Magnetization curves of an Ising model on the layered tetragonal lattice, with J₁, J₂, J₄ and J₅

The infinite layered tetragonal lattice consists of the integer points (x, y, z), with metric R² = 2x² + 2y² + 3z². Each site has a spin σ = ±1, and H = Σ J σᵢσⱼ, counting each pair once, with couplings labelled by symmetry class.

class | R² | example | pairs per site
1 | 2 | (0,0,0) to (1,0,0) | 2
2 | 3 | (0,0,0) to (0,0,1) | 1
4 | 5 | (0,0,0) to (1,0,1) | 4
5 | 7 | (0,0,0) to (1,1,1) | 4

Bound the least energy per site E₀ at each magnetization M from 0 to 1, for (J₁, J₂, J₄, J₅) = (8, −2, 7, 3), (5, 1, 1, −2) and (20, 8, 14, 15).

With spatial averages M = ⟨σ⟩ and C = ⟨σᵢσⱼ⟩, the energy per site is E = 2J₁C₁ + J₂C₂ + 4J₄C₄ + 4J₅C₅. An inequality that holds in every state of a small cluster can be averaged over all the cluster's symmetry images. That makes it a linear constraint on these moments in any configuration, periodic or not. Below, a, b, c, … are the values on a cluster's sites, in order, and brackets give the classes of their pairs. Coexisting domains of two structures attain the chord between their points (M, E). Kanamori's method proves a chord to be E₀ by writing E minus the chord as a sum of nonnegative terms.

For (8, −2, 7, 3), E = 16C₁ − 2C₂ + 28C₄ + 12C₅. A search of periodic cells suggests these structures, with moments (M, C₁, C₂, C₄, C₅):
I: σ = −1 only where x + y ≡ 0 mod 2 (2-site cell); (0, −1, 1, −1, 1); E = −34
II: σ = −1 only at (0,0,0), with periods (0,0,1), (2,0,0), (0,2,0) (4-site cell); (1/2, 0, 1, 0, 0); E = −2
III: σ = +1 everywhere; (1, 1, 1, 1, 1); E = 54

On the pair a (0,0,0), b (1,0,1) [in class 4], L₁ = ⟨(1−a)(1−b)⟩ = 1 − 2M + C₄ ≥ 0.
On (0,0,0), (1,0,0) [in class 1], L₂ = ⟨(1−a)(1−b)⟩ = 1 − 2M + C₁ ≥ 0.
On the rectangle a (0,0,0), b (0,1,0), c (1,0,1), d (1,1,1) [ab, cd in class 1; ac, bd in 4; ad, bc in 5], ⟨(a+b+c+d−1)²⟩ = 5 − 8M + 4C₁ + 4C₄ + 4C₅ ≥ 1, as the sum is odd, so L₃ = 1 − 2M + C₁ + C₄ + C₅ ≥ 0.
Chord I–II is exact, as E − (64M − 34) = 16L₁ + 4L₂ + 12L₃ + 2(1 − C₂) ≥ 0.
On (0,0,0), (1,1,1) [in class 5], L₄ = ⟨(1−a)(1−b)⟩ = 1 − 2M + C₅ ≥ 0.
Chord II–III is exact, as E − (112M − 58) = 28L₁ + 16L₂ + 12L₄ + 2(1 − C₂) ≥ 0.

So in a field, with energy E − hM, M = 0 for 0 < h < 64, M = 1/2 for 64 < h < 112 and M = 1 for h > 112. A linear program at fixed M also bounds E₀, starting from the range that the one-site moment leaves each term alone (Fréchet's inequalities). The table gives its bound at the M of I and II as larger clusters are admitted, and the worst gap there, relative to the 34 by which I beats a random arrangement with the same M, which has E = 0.

M | 0 | 1/2 | gap
each term alone (Fréchet) | −58 | −2 | 71%
plus L on ≤ 4 sites | −34 | −2 | 0

For (5, 1, 1, −2), E = 10C₁ + C₂ + 4C₄ − 8C₅. The candidates are:
I: M = 0, E = −21
IV: σ = −1 only at (0,0,0), with periods (1,1,1), (1,−1,1), (−1,1,1) (4-site cell); (1/2, 0, 0, 0, 1); E = −8
III: M = 1, E = 7

On the rectangle a (0,0,0), b (1,0,0), c (0,0,1), d (1,0,1) [ab, cd in 1; ac, bd in 2; ad, bc in 4], ⟨(a+b+c+d−1)²⟩ = 5 − 8M + 4C₁ + 4C₂ + 4C₄ ≥ 1, so L₅ = 1 − 2M + C₁ + C₂ + C₄ ≥ 0.
Chord I–IV is exact, as E − (26M − 21) = 3L₁ + 9L₂ + L₅ + 8(1 − C₅) ≥ 0.
On (0,0,0), (0,0,1) [in class 2], L₆ = ⟨(1−a)(1−b)⟩ = 1 − 2M + C₂ ≥ 0.
Chord IV–III is exact, as E − (30M − 23) = 4L₁ + 10L₂ + L₆ + 8(1 − C₅) ≥ 0.
So M = 0 for 0 < h < 26, M = 1/2 for 26 < h < 30 and M = 1 for h > 30. At M = 0 the linear program's bound, with Fréchet's inequalities always kept, drops from −21 to −23 without L₅. No other single L matters there.

For (20, 8, 14, 15), E = 40C₁ + 8C₂ + 56C₄ + 60C₅. The candidates are:
V: σ = −1 only where z ≡ 0 mod 2 (2-site cell); (0, 1, −1, −1, −1); E = −84
VI: σ = −1 only where 2x + 2y + z ≡ 0 mod 4 (4-site cell); (1/2, 0, 0, 0, 0); E = 0
III: M = 1, E = 164

Chord V–VI is exact, as E − (168M − 84) = 16L₁ + 40L₃ + 20L₄ + 8L₆ ≥ 0.
Chord VI–III is exact, as E − (328M − 164) = 56L₁ + 40L₂ + 60L₄ + 8L₆ ≥ 0.
So M = 0 for 0 < h < 168, M = 1/2 for 168 < h < 328 and M = 1 for h > 328. At M = 0 the linear program's bound drops from −84 to −148 without L₃. No other single L matters there.

The searches whose results were kept took 0.01 s, with candidate clusters and inequalities already listed.